A lower bound from overlapping impurity models for 1-phenylnaphthalene in the Hubbard model

The molecule is C₁₆H₁₂, with the SMILES c1ccc(-c2cccc3ccccc23)cc1. Its 16 carbons, numbered in that order, have one π orbital each, and the 18 bonds are 1–2–…–14, 15–16, 1–16, 4–15, 5–14 and 9–14. The Hamiltonian is H = −Σ tᵢⱼhᵢⱼ + U Σ nᵢ↑nᵢ↓, where hᵢⱼ = Σσ (c†ᵢσ cⱼσ + h.c.) hops along a bond. The hopping tᵢⱼ is 0.9 on 4–5, and 1 on the other bonds, with U = 1.

We bound E₀, the lowest energy of this finite lattice model with 16 π electrons, by writing H as small impurity models plus free electrons.

Bounds are rounded outwards (lower ones down, upper ones up, after a tiny safety margin that can shift even round values). Gaps and their percentages come from the printed numbers.

The Hückel levels are ±2.388, ±2.047, ±1.634, ±1.400, ±1 (three times) and ±0.537, so 16 free electrons close a shell below a gap of 1.074. The best determinant found gives −18.010 and a matrix-product state of bond dimension 320 gives E₀ ≤ −18.269. The difference, 0.259, serves as the correlation energy.

Let P be the spin-summed density matrix of free electrons at a temperature τ. For τ = 0.3, the best of seven tried for single atoms, the chemical potential is 0.00 and the occupations, each rounded from its full value, are over 1.99 (×2), 1.99, 1.98, 1.93 (×3), 1.71, 0.29, 0.07 (×3), 0.02, 0.01 and under 0.01 (×2). In P, atom i is tied to just one other orbital, its bath fᵢ ∝ Σ Pᵢⱼcⱼ over j ≠ i. Since n↑n↓ = 0.5(n − 1)² + 0.5(n − 1), we take from H, for each atom, the two-orbital piece 0.5(nᵢ − 1)² − vΣσ(c†ᵢσfᵢσ + h.c.), with fᵢ normalized. What remains has no interaction, and the lowest energies of all the parts add up to a lower bound, although the fᵢ overlap. A piece's lowest energy is 0.25 − √(0.0625 + 4v²). Below, fᵢ is row i of 100P, rounded and without its smallest entries, for the first of the equivalent atoms; v is tuned; and the slack is the piece's mean in the symmetry-averaged trial state less its bound.

atoms | fᵢ ∝ | v | energy ≥ | slack
1 | 63c₂ + 63c₁₆ − 25c₄ + 7c₆ + 5c₁₄ − 4c₈ | 0.31 | −0.4186 | 0.027
2, 16 | 66c₃ + 63c₁ − 28c₁₅ − 5c₅ | 0.62 | −1.0150 | 0.009
3, 15 | 66c₂ + 59c₄ − 28c₁₆ − 11c₆ − 8c₁₄ + 6c₈ + 3c₁₂ | 0.39 | −0.5691 | 0.018
4 | 59c₃ + 59c₁₅ + 39c₅ − 25c₁ − 7c₁₃ − 6c₇ − 3c₉ + 3c₁₁ | 0.43 | −0.6457 | 0.020
5 | 61c₆ + 50c₁₄ + 39c₄ − 24c₈ − 11c₁₂ − 5c₂ − 5c₁₆ | 0.3 | −0.4001 | 0.034
6 | 63c₇ + 61c₅ − 21c₉ − 11c₃ − 11c₁₅ + 10c₁₁ − 10c₁₃ + 7c₁ | 0.4 | −0.5882 | 0.020
7 | 66c₈ + 63c₆ − 20c₁₄ − 12c₁₀ + 10c₁₂ − 6c₄ | 0.5 | −0.7808 | 0.015
8 | 66c₇ + 54c₉ − 24c₅ − 12c₁₁ + 6c₃ + 6c₁₅ − 4c₁ | 0.26 | −0.3270 | 0.034
9 | 55c₁₀ + 54c₈ + 51c₁₄ − 22c₁₂ − 21c₆ − 3c₄ | 0.69 | −1.1525 | 0.011
10 | 67c₁₁ + 55c₉ − 27c₁₃ − 12c₇ | 0.31 | −0.4186 | 0.028
11 | 67c₁₀ + 61c₁₂ − 22c₁₄ − 12c₈ + 10c₆ + 3c₄ | 0.48 | −0.7421 | 0.014
12 | 66c₁₃ + 61c₁₁ − 22c₉ − 11c₅ + 10c₇ + 3c₃ + 3c₁₅ | 0.35 | −0.4934 | 0.022
13 | 66c₁₂ + 56c₁₄ − 27c₁₀ − 10c₆ − 7c₄ | 0.36 | −0.5122 | 0.023
14 | 56c₁₃ + 51c₉ + 50c₅ − 22c₁₁ − 20c₇ − 8c₃ − 8c₁₅ + 5c₁ | 0.58 | −0.9367 | 0.014

The 16 pieces add up to at least −10.5841. H's one-body matrix less theirs has eigenvalues e = ±1.4497, ±1.0926, ±0.7597, ±0.5423, ±0.1964, ±0.0026 and ±0.0005 (twice), and the remainder is Σ e(n − 1) over those orbitals. With 16 electrons Σ e(n − 1) is at least −8.089, so E₀ ≥ −8.089 − 10.5841 = −18.6731. The 16 pieces' slacks add up to 0.316, which is 78% of the 0.4041 between this and the upper bound. The pieces take so much hopping that the gap at the Fermi level shrinks from 1.074 to almost nothing in the remainder.

With P unrounded, τ sets how far the baths reach. A piece can also be a bond with its baths (orthogonalized to it and each other), any one-body terms and tuned shares of U. Each bound is found and verified in about 0.6 s for atoms and 3.3 s for bonds, and gaps are shares of the correlation energy.

τ | neighbours' share of Σ Pᵢⱼ², i ≠ j | E₀ ≥ from 16 atoms | gap | E₀ ≥ from 18 bonds | gap
0.1 | 87% | −18.748 | 185% | −18.405 | 53%
0.2 | 88% | −18.701 | 167% | −18.406 | 53%
0.3 | 90% | −18.668 | 154% | −18.416 | 57%
0.5 | 95% | −18.760 | 190% | −18.440 | 66%
0.7 | 97% | −18.960 | 267% | −18.475 | 80%
1 | 99% | −19.178 | 351% | −18.521 | 97%
2 | 99.9% | −19.416 | 443% | −18.582 | 121%

Without baths, the bounds and gaps are −22.011 (1445%) for atoms, −21.004 (1056%) for bonds, −19.647 (532%) for triples and −18.791 (202%) for connected sets of four. At best, −18.405 ≤ E₀ ≤ −18.269. At other U, the best of those temperatures give:

U | best determinant | E₀ ≤ | τ | E₀ ≥ from atoms | gap | τ | E₀ ≥ from bonds | gap
0.5 | −20.010 | −20.075 | 0.2 | −20.195 | 185% | 0.1 | −20.109 | 52%
2 | −14.010 | −15.057 | 0.5 | −16.168 | 106% | 0.7 | −15.445 | 37%
4 | −8.272 | −10.281 | 1 | −12.503 | 111% | 1 | −10.994 | 35%
8 | −4.364 | −5.755 | 2 | −8.064 | 166% | 2 | −6.432 | 49%